A band-filling lower bound for the Hubbard model on the honeycomb lattice at n = 2/3

Spin-½ electrons move on an infinite two-dimensional lattice with sites A and B in each cell. Each cell's bonds, with the far end's cell offset in brackets, are A–B, B–A(1,0), B–A(0,1). Each site has three bonds.

  H = −Σ_bonds t T_ij + Σ_sites U d_i,

with T_ij = Σ_σ (c†_iσ c_jσ + h.c.), n_i = n_i↑ + n_i↓ and d_i = n_i↑ n_i↓. Here t = 1 and U = 2. There are n = 2/3 electrons per site, or 4/3 per cell, and e is the ground-state energy per site. How well does Pauli's principle for the Hubbard operators bound e?

Bounds are rounded outwards (lower ones down, upper ones up). Gaps and percentages come from the printed numbers.

All sites are equivalent, so a ground state averaged over lattice symmetries and spin rotations has ⟨n_iσ⟩ = 1/3. Split c_σ into ξ_σ = c_σ(1 − n_−σ) and η_σ = c_σ n_−σ. Their mean anticommutators are 2/3 and 1/3, with no cross term. On a site Σ_σ η†η = 2d and ξ†η = 0, so for any μ and λ, H − μN is a quadratic form in (ξ, η). Each level ε of the hopping matrix gives it the block [[ε − μ, ε − λ], [ε − λ, ε − μ + 1]]. Since 0 ≤ A†A ≤ {A, A†} for any sum A of these operators, the matching block of occupations lies between 0 and diag(2/3, 1/3). Its least energy f is the sum of the negative eigenvalues of that diagonal matrix times the form's block. They solve E² − τE + D = 0, with τ the product's trace and D its determinant. With both spins,
  e ≥ (2/3)μ + 2 avg f(ε),
where avg is the mean over the levels.

At wave vector k the levels solve ε² − 3 − 2 cos k₁ − 2 cos k₂ − 2 cos(k₁ − k₂) = 0. Let w sum the products of t over the walks of j steps from A to each site. By j:
    1: 1 on B(−1,0), B(0,−1), B. Σw² = 3.
    2: 3 on A; 1 on A(−1,0), A(−1,1), A(0,−1), A(0,1), A(1,−1), A(1,0). Σw² = 15.
    3: 5 on B(−1,0), B(0,−1), B; 2 on B(−1,−1), B(−1,1), B(1,−1); 1 on B(−2,0), B(−2,1), B(0,−2), B(0,1), B(1,−2), B(1,0). Σw² = 93.
    4: 15 on A; 8 on A(−1,0), A(−1,1), A(0,−1), A(0,1), A(1,−1), A(1,0); 2 on A(−2,1), A(−1,−1), A(−1,2), A(1,−2), A(1,1), A(2,−1); 1 on A(−2,0), A(−2,2), A(0,−2), A(0,2), A(2,−2), A(2,0). Σw² = 639.
    5: 31 on 3 sites; 18 on 3 sites; 11 on 6 sites; 3 on 6 sites; 2 on 3 sites; 1 on 6 sites. Σw² = 4653.
    6: 93 on A; 60 on 6 sites; 24 on 6 sites; 15 on 6 sites; 3 on 12 sites; 1 on 6 sites. Σw² = 35169.
The moment M_j = avg ε^j is (−1)^j w at the start, and M_2j = Σw². So M_2 = 3, M_4 = 15, M_6 = 93 and M_8 = 639, and odd ones vanish.

A site's |t| add up to 3, so x = ε/3 lies in [−1, 1], and any polynomial p(x) ≤ f there gives a bound. It suffices that p ≤ 0, p ≤ τ and p² − τp + D ≥ 0, which exact root isolation confirms. The mean of x^j is M_j/3^j.
  μ = −0.3, λ = −0.8: τ = ε + 19/30, D = −1/18, p = −1.183x² + 1.001x − 0.241, and −0.2 + 2(−0.241 − 1.183 × 1/3) gives e ≥ −1.4707.
  μ = −1.1, λ = −1.5: τ = ε + 43/30, D = (2/45)ε + 1/75, p = −0.444x⁴ + 0.876x³ − 0.554x² + 0.12x − 0.009, and −11/15 + 2(−0.009 − 0.554 × 1/3 − 0.444 × 5/27) gives e ≥ −1.2852.
  μ = −0.9, λ = −1.3: τ = ε + 37/30, D = (2/45)ε + 1/225, p = 0.863x⁶ − 0.88x⁵ − 1.139x⁴ + 1.749x³ − 0.641x² + 0.049x − 0.002, and −0.6 + 2(−0.002 − 0.641 × 1/3 − 1.139 × 5/27 + 0.863 × 31/243) gives e ≥ −1.2330.
For the last, with each entry rounded from its exact value:
ε | τ | D | roots | f | p
−3 | −1.767 | −0.129 | −1.837, 0.070 | −1.837 | −1.837
−2.25 | −1.017 | −0.096 | −1.103, 0.087 | −1.103 | −1.135
−1.5 | −0.267 | −0.062 | −0.416, 0.150 | −0.416 | −0.436
−0.75 | 0.483 | −0.029 | −0.054, 0.537 | −0.054 | −0.085
0 | 1.233 | 0.004 | 0.004, 1.230 | 0 | −0.002
0.75 | 1.983 | 0.038 | 0.019, 1.964 | 0 | −0.008
1.5 | 2.733 | 0.071 | 0.026, 2.707 | 0 | −0.004
2.25 | 3.483 | 0.104 | 0.030, 3.453 | 0 | −0.004
3 | 4.233 | 0.138 | 0.033, 4.201 | 0 | −0.001

Upper bounds come from trial states. Uncorrelated sites, filled at random so as to minimize just the on-site terms, have energy 0. A Hartree–Fock state with no appreciable local spins and about equal densities on all sites gives e ≤ −1.0849. Separate strips holding 11/12 of the bonds, in matrix-product states of bond dimension 120, give e ≤ −1.0318. A gap is the distance from a lower bound to −1.0849, relative to the energy 1.0849 gained over the uncorrelated sites.

Higher degrees use longer walks:
highest degree allowed | μ | λ | lower bound | gap | seconds
2 | −0.3 | −0.8 | −1.4707 | 36% | 0.2
4 | −1.1 | −1.5 | −1.2852 | 18% | 0.1
6 | −0.9 | −1.3 | −1.2330 | 14% | 0.1
8 | −0.84 | −1.29 | −1.2113 | 12% | 0.2
12 | −0.86 | −1.3 | −1.1997 | 11% | 0.2
16 | −0.85 | −1.28 | −1.1949 | 10% | 0.4
24 | −0.85 | −1.29 | −1.1935 | 10% | 0.8

Bounding the two parts of H separately gives −1.3157 for the free band (at degree 24) and 0 for the on-site term, a gap of 21%. The table's last row closes 53% of that. With λ = μ, so that no multiple of ξ†η = 0 is added to H − μ Σ c†c, degree 24 gives −1.2626 in place of −1.1935.

Anderson's bound instead spreads one cell of H − μN over equivalent terms of an operator h on the sites B00 A01 B01 A10 B10 A11, numbered from 1, and takes its lowest level over all particle numbers. Sites are named by position, so B10 is site B of cell (1,0). The best weights, at μ = −0.88, round to
  h = −3(T_12 + T_14 + T_23 + T_36 + T_45 + T_56)/6 + 4(d_1 + d_2 + d_3 + d_4 + d_5 + d_6)/6 + 1.76(n_1 + n_2 + n_3 + n_4 + n_5 + n_6)/6.
With 0, 1, 2, … electrons the lowest levels are about 0.00, −0.71, −1.33, −1.44, −1.537, −1.45, −1.33, −0.20, 0.97, 2.32, 3.68, 5.56, 7.52. The proved minimum gives e ≥ [−1.5369 − 0.88 × 4/3]/2 ≥ −1.3552. Keeping more decimals of the minimum gives −1.3551.
Below, n varies, and new upper bounds are from mean-field states.
n | separate parts | degree 24 | cluster | upper bound
1/4 | −0.6457 | −0.6352 | −0.7294 | −0.6110
1/2 | −1.0993 | −1.0399 | −1.1607 | −0.9681
2/3 | −1.3157 | −1.1935 | −1.3551 | −1.0849
3/4 | −1.4048 | −1.2314 | −1.4065 | −1.1138
1 | −1.5761 | −1.1718 | −1.5452 | −1.0744
The cluster never beats the degree-24 bound here.

Result: −1.1935 ≤ e ≤ −1.0849, a gap of 10%. The lower bound comes from band filling at degree 24, by a separate certificate that is not shown.